Ground state of a quantum graph with one independent loop and six Dirichlet ends

The wires are AB, BC, BD, CE, CF, DE, DG, FI, GH, IJ, IK, CO, EO, FO, GO, JO, JO of length 1. On each, the Hamiltonian is −d²/dx². At an end marked O, ψ = 0. At the vertices A to K, ψ is continuous and its outgoing slopes add up to zero. Bound the lowest level λ₁.

Bounds are rounded outwards (lower ones down, upper ones up), and the tabulated energies are rounded up. Gaps come from the printed bounds.

The total length is 17, and cutting AB, GH or IK would isolate a part from O, so rearrangement onto an interval with one free end gives λ₁ ≥ π²/1156 ≥ 0.00853.

The torsion function w solves −w″ = 1. Its vertex values, named after the vertices, obey Σ(own − neighbour's)/ℓ = Σℓ/2, summed over a vertex's wires, of lengths ℓ:

2A − 2B = 1
−2A + 6B − 2C − 2D = 3
−B + 4C − E − F = 2
−2B + 6D − 2E − 2G = 3
−2C − 2D + 6E = 3
−2C + 6F − 2I = 3
−2D + 6G − 2H = 3
−2G + 2H = 1
−2F + 6I − 2J − 2K = 3
−2I + 6J = 3
−2I + 2K = 1

So (A, B, C, D, E, F, G, H, I, J, K) = (2727, 2447, 1620, 2154, 1538, 1375, 1637, 1917, 1665, 835, 1945)/560.

wire | ℓ | w, with x from the first end | maximum | ∫w | ∫w²
AB | 1 | 2727/560 − x²/2 | 4.870 at A | 4.7030 | 22.14
BC | 1 | 2447/560 − 547x/560 − x²/2 | 4.370 at B | 3.7146 | 13.98
BD | 1 | 2447/560 − 13x/560 − x²/2 | 4.370 at B | 4.1914 | 17.59
CE | 1 | 81/28 + 99x/280 − x²/2 | 2.955 at x = 99/280 | 2.9030 | 8.43
CF | 1 | 81/28 + x/16 − x²/2 | 2.895 at x = 1/16 | 2.7574 | 7.62
DE | 1 | 1077/280 − 3x/5 − x²/2 | 3.846 at D | 3.3798 | 11.53
DG | 1 | 1077/280 − 237x/560 − x²/2 | 3.846 at D | 3.4682 | 12.10
FI | 1 | 275/112 + 57x/56 − x²/2 | 2.973 at I | 2.7976 | 7.85
GH | 1 | 1637/560 + x − x²/2 | 3.423 at H | 3.2565 | 10.63
IJ | 1 | 333/112 − 55x/56 − x²/2 | 2.973 at I | 2.3155 | 5.55
IK | 1 | 333/112 + x − x²/2 | 3.473 at K | 3.3065 | 10.96
CO | 1 | 81/28 − 67x/28 − x²/2 | 81/28 at C | 1.5298 | 3.04
EO | 1 | 769/280 − 629x/280 − x²/2 | 2.746 at E | 1.4565 | 2.75
FO | 1 | 275/112 − 219x/112 − x²/2 | 2.455 at F | 1.3110 | 2.22
GO | 1 | 1637/560 − 1357x/560 − x²/2 | 2.923 at G | 1.5449 | 3.10
JO | 1 | 167/112 − 111x/112 − x²/2 | 1.491 at J | 0.8289 | 0.87
JO | 1 | 167/112 − 111x/112 − x²/2 | 1.491 at J | 0.8289 | 0.87

For a positive function, the least value of −w″/w is a lower bound (Barta), so λ₁ ≥ 1/max w ≥ 0.2053. As a trial state, w gives λ₁ ≤ ∫w/∫w² ≈ 44.29/141.2, at most 0.3137.

Grounding one more vertex (ψ = 0 there) gives a lowest level of at most λ₂. The new torsion function peaks at 3.266 for A, 3.079 for B, 11/4 for C, 35/11 for D, 3.458 for E, 21/5 for F, 3.875 for G, 4.399 for H, 4.562 for I, 4.774 for J and 4.713 for K. With C grounded it has A = 27/10, B = 11/5, D = 12/5, E = 13/10, F = 5/4, G = 11/5, H = 27/10, I = 9/4, J = 5/4, K = 11/4 and peaks at K, so Barta gives λ₂ ≥ 0.363.

With more digits, the energy of w is 44.293/141.23 ≈ 0.3136, and its variance is 17/141.23 − 0.3136² ≈ 0.0220. Temple's bound is 0.3136 − 0.0220/(0.363 − 0.3136), which leaves nothing. Each further step solves −v″ = w and replaces w by v. The table gives its energy and variance, and Temple's bound both with λ₂ ≥ 0.363 and with λ₂ ≥ 0.522, which an exact count of levels proves.

step | upper | variance | lower, with 0.363 | with 0.522 | smaller gap/upper | time so far
1 | 0.3137 | 0.0220 | no bound | 0.2080 | 34% | <1 ms
2 | 0.3020 | 0.00090 | 0.2872 | 0.2979 | 1.4% | 3 ms
3 | 0.29982 | 0.000228 | 0.2962 | 0.2987 | 0.37% | 5 ms
4 | 0.299155 | 7.1×10⁻⁵ | 0.29804 | 0.29883 | 0.11% | 7 ms

With the bound on λ₂ at 1.74 times the last energy, this converges slowly. On a wire of length ℓ, a solution of energy k² is fixed by its end values, which allows an exact count. The number of levels below k² is Σ⌊kℓ/π⌋ plus the number of negative Gaussian pivots of the vertex matrix with diagonal Σ cot kℓ and off-diagonals −1/sin kℓ.

Here every kℓ is below π, so only the pivots count.

k | pivots, A to K | count
0.5466 | 1.64, 2.68, 5.19, 3.18, 2.35, 3.62, 2.57, 0.202, 3.01, 3.70, 0.0041 | 0
0.5467 | 1.64, 2.68, 5.19, 3.18, 2.35, 3.62, 2.57, 0.201, 3.00, 3.70, −0.0023 | 1

The count alone gives 0.29877 ≤ λ₁ ≤ 0.29889. The iteration's best lower bound is sharper, so in all 0.29883 ≤ λ₁ ≤ 0.29889.